A Delsarte–Yudin test of an extended cyclic code of length 29 and dimension 7 over GF(2) as a ground state of 1/r⁴ on S²⁸

N = 128 classical particles lie on the unit sphere in ℝ²⁹, and r is the chord between two. The energy E sums 1/r⁴ over all 8128 pairs, and E₀ is its minimum. The candidate is the sequences of length 28 over GF(2) that obey the linear recurrence with characteristic polynomial z⁷ + z⁶ + z⁴ + z³ + z² + 1, each followed by its sum, with each symbol replaced by ±1 and the whole vector normalized.

Bounds are rounded outwards (lower ones down, upper ones up). Unlike other decimals, differences from a bound (also as percentages) use its printed value, and shares of the slack are rounded so that they add up.

Words that differ in w places have the inner product 1 − (2/29)w. The code is linear, and listing it gives each word's partners as 4 at w = 8, 7 at w = 12, 76 at w = 14, 35 at w = 16, 4 at w = 22, 1 at w = 28.

With t = x·y = 1 − r²/2, a pair has f(t) = 1/(2 − 2t)². The zonal polynomials of S²⁸ are P₁ = t, P₂ = (29t² − 1)/28, P₃ = (31t³ − 3t)/28, P₄ = (341t⁴ − 62t² + 1)/280, … Decimals are calculated from unrounded values, and then rounded.
t | partners n | f | P₂ | P₃ | P₄
−27/29 | 1 | 841/12544 | 25/29 | −19359/24389 | 0.72671
−15/29 | 4 | 841/7744 | 7/29 | −2385/24389 | 0.031501
−3/29 | 35 | 841/4096 | −5/203 | 1683/170723 | 0.0013413
1/29 | 76 | 841/3136 | −1/29 | −89/24389 | 2341/707281
5/29 | 7 | 841/2304 | −1/203 | −2185/170723 | −0.0019347
13/29 | 4 | 841/1024 | 5/29 | 1261/24389 | 29189/3536405
So E/N = ½ Σ n f = 16.9547. The candidate's structure factors S_k = 1 + Σ n P_k are S₁ = 0, S₂ = 0, S₃ = 0, S₄ = 264704/121945, so it's a 3-design. Any configuration's S_k are sums of squares, and for h = Σ c_k P_k,
2E/N = 128c₀ − h(1) + Σ n (f − h) + Σ_(k≥1) c_k S_k.
A bound needs h ≤ f and c₁, c₂, … ≥ 0.

In an ideal 3-design, the 127 partners would have Σt = −1, Σt² = 99/29, Σt³ = −1. Gauss quadrature puts them at the roots of 203t² + 58t − 5, that is at −0.3551, 0.0694, with weights 23.11, 103.89. Let h touch f nearby. The divided differences of f at −3/8, −3/8, 1/10, 1/10 are
order 0: 16/121, 16/121, 25/81, 25/81
order 1: 256/1331, 3640/9801, 500/729
order 2: 40640/107811, 58400/88209
order 3: 582400/970299
Newton's products expand as
t + 3/8 = 3/8 + P₁
(t + 3/8)² = 325/1856 + (3/4) P₁ + (28/29) P₂
(t + 3/8)²(t − 1/10) = 31/3712 + (1611/9920) P₁ + (91/145) P₂ + (28/31) P₃
So h = 0.275378 + 0.57253 P₁ + 0.740652 P₂ + 0.542141 P₃. The slack f − h = (1600/970299)(t + 3/8)²(t − 1/10)²(463 − 364t)/(1 − t)² is nonnegative on [−1, 1). Hence E₀/N ≥ (128c₀ − h(1))/2 ≈ (128 × 0.275378 − 6961/3267)/2, and
16.558 ≤ E₀/N ≤ 16.955.

These bounds differ by 0.397, which is 44% of the 0.905 saved over random positions. Of the slack, 14.7% comes from t = −27/29, 1.8% from t = −15/29, 9.2% from t = −3/29, 5.5% from t = 1/29, 1.3% from t = 5/29 and 67.5% from t = 13/29. The candidate is not a ground state: numerical descent reaches a verified E/N ≤ 16.632, which is below the candidate's E/N by 0.323, or 81% of the gap. So 16.558 ≤ E₀/N ≤ 16.632.

Lower degrees give 15.6 (degree 1, contacts at −0.008) and 16.16 (degree 2, contacts at −1, 0.019).